Replacing the long-range repulsion in an acyclic C₁₂H₁₄ non-Kekulé diradical by a short-range lower bound

The molecule is C₁₂H₁₄, with the SMILES [CH2]C=C(C=C)C=CC([CH2])=CC=C. Its 12 carbons, numbered in that order, have one π orbital each, and the 11 bonds are 1–2–3–4–5, 6–7–8–9, 10–11–12, 3–6 and 8–10. The Hamiltonian is H = −t Σ hᵢⱼ + U Σ nᵢ↑nᵢ↓ + Σ Vᵢⱼ(nᵢ − 1)(nⱼ − 1), where hᵢⱼ = Σσ (c†ᵢσ cⱼσ + h.c.) hops along a bond. Here t = 2.4 eV and U = 11.13 eV. The geometry is idealized as flat, with bonds of 1.4 Å and 120° angles; 1–2–3–4, 6–3–4–5, 2–3–6–7, 3–6–7–8, 6–7–8–10, 7–8–10–11 and 8–10–11–12 are trans. The last sum has each pair of atoms once. At r Å apart, Vᵢⱼ is the Mataga–Nishimoto form U/(1 + Ur/14.4) rounded to 0.01 eV, which at the shortest distances gives 5.35 eV at 1.40 Å, 3.87 eV at 2.425 Å and 3.52 eV at 2.80 Å.

E₀ is the lowest energy of this finite Pariser–Parr–Pople model with 12 π electrons. How much of the repulsion can a short-range model keep, while staying below it as an operator?

Bounds are rounded outwards (lower ones down, upper ones up), and the uniform repulsion W is rounded down. Errors come from the printed numbers.

Up to one-body terms the repulsion is ½Σᵢⱼ Vᵢⱼnᵢnⱼ, with Vᵢᵢ = U. Some of its rows are:
atom 1: 11.13, 5.35, 3.87, 2.88, 2.62, 3.52, 2.62, 2.27, 2.34, 1.87, 1.65, 1.43
atom 2: 5.35, 11.13, 5.35, 3.87, 3.52, 3.87, 2.88, 2.34, 2.27, 1.95, 1.68, 1.47
atom 3: 3.87, 5.35, 11.13, 5.35, 3.87, 5.35, 3.87, 2.88, 2.62, 2.34, 1.95, 1.68
atom 4: 2.88, 3.87, 5.35, 11.13, 5.35, 3.87, 3.52, 2.62, 2.27, 2.27, 1.87, 1.65
atom 5: 2.62, 3.52, 3.87, 5.35, 11.13, 2.88, 2.62, 2.09, 1.87, 1.87, 1.58, 1.43
atom 6: 3.52, 3.87, 5.35, 3.87, 2.88, 11.13, 5.35, 3.87, 3.52, 2.88, 2.34, 1.95

Put xᵢ = nᵢ − 1, so that Σxᵢ = 0; all eigenvalues below are on such neutral vectors. If V − W is positive semidefinite on them, dropping ½x·(V − W)x can only lower the energy. This is Onsager's argument, and it leaves the repulsion W and a one-body potential. The simpler model's ground state, tried in the full H, also gives an upper bound. A uniform on-site W can be as large as V's least eigenvalue, 4.601 eV, whose charge pattern is (0.13, −0.31, 0.55, −0.34, 0.14, −0.41, 0.34, −0.34, 0.16, 0.16, −0.09, 0.01). With W = 4.6 eV, the dropped term's mean in H's numerical ground state is spread over V's eigenvectors as follows.

eigenvalue v | ⟨x²⟩ along it | ½(v − 4.6)⟨x²⟩
4.601 | 0.5306 | 0.0003
4.778 | 0.4924 | 0.044
5.224 | 0.4494 | 0.140
5.577 | 0.4538 | 0.222
5.752 | 0.4079 | 0.235
6.600 | 0.3022 | 0.302
7.015 | 0.2491 | 0.301
8.206 | 0.1537 | 0.277
10.212 | 0.0774 | 0.217
11.455 | 0.0845 | 0.290
18.418 | 0.0277 | 0.191

A small semidefinite program then chooses, for each of three ranges, a W that is positive semidefinite on neutral vectors and makes that mean nearly least, and V − W ⪰ 0 is checked exactly after rounding. The longest-ranged W is not shown. The table has each entry where some W isn't 0.

atom or pair | V | W on-site | W up to one bond
1 | 11.13 | 6.48 | 7.22
2 | 11.13 | 4.02 | 6.30
3 | 11.13 | 4.35 | 5.80
4 | 11.13 | 4.18 | 6.70
5 | 11.13 | 6.46 | 7.40
6 | 11.13 | 4.41 | 5.68
7 | 11.13 | 5.25 | 5.66
8 | 11.13 | 3.71 | 6.50
9 | 11.13 | 6.44 | 7.35
10 | 11.13 | 5.63 | 5.59
11 | 11.13 | 3.98 | 6.07
12 | 11.13 | 6.83 | 8.04
1–2 | 5.35 | 0 | 1.22
2–3 | 5.35 | 0 | 0.60
3–4 | 5.35 | 0 | 0.76
3–6 | 5.35 | 0 | 0.67
4–5 | 5.35 | 0 | 1.48
6–7 | 5.35 | 0 | 0.40
7–8 | 5.35 | 0 | 0.85
8–9 | 5.35 | 0 | 1.26
8–10 | 5.35 | 0 | 0.89
10–11 | 5.35 | 0 | 0.35
11–12 | 5.35 | 0 | 1.52

Each interacting model's energy is certified by Barta's inequality in Lieb's cone of spin-reflection-positive states, in about 6.8 s. The best determinant found, with Sᶻ = 1, gives −17.825 eV, which is 2.172 eV above the last row's upper bound. Errors are measured from that bound, as shares of this correlation energy.

W | largest eigenvalue of V − W | dropped term's mean in H's state | Σ⟨nᵢ↑nᵢ↓⟩ in the simpler model | E₀ ≥ | E₀ ≤ | lower bound's error
none (Hartree) | 18.42 | 9.645 | degenerate | −33.473 | – | 620%
uniform on-site | 13.82 | 2.219 | 1.91 | −22.531 | −19.613 | 117%
on-site | 13.45 | 1.634 | 1.81 | −21.844 | −19.736 | 85%
up to one bond | 10.30 | 0.694 | 1.70 | −20.745 | −19.935 | 34%
up to two bonds | 7.61 | 0.462 | 1.67 | −20.482 | −19.972 | 22%
all of V | 0.00 | 0.000 | 1.61 | −19.998 | −19.997 | –

Cutting V off in the fluctuations x, while keeping the one-body potential, isn't safe. Taking U alone or U and the bonds' Vᵢⱼ as W leaves least eigenvalues of −6.53 and −7.84 eV in V − W, and gives energies of about −13.645 and −19.946 eV, both above E₀.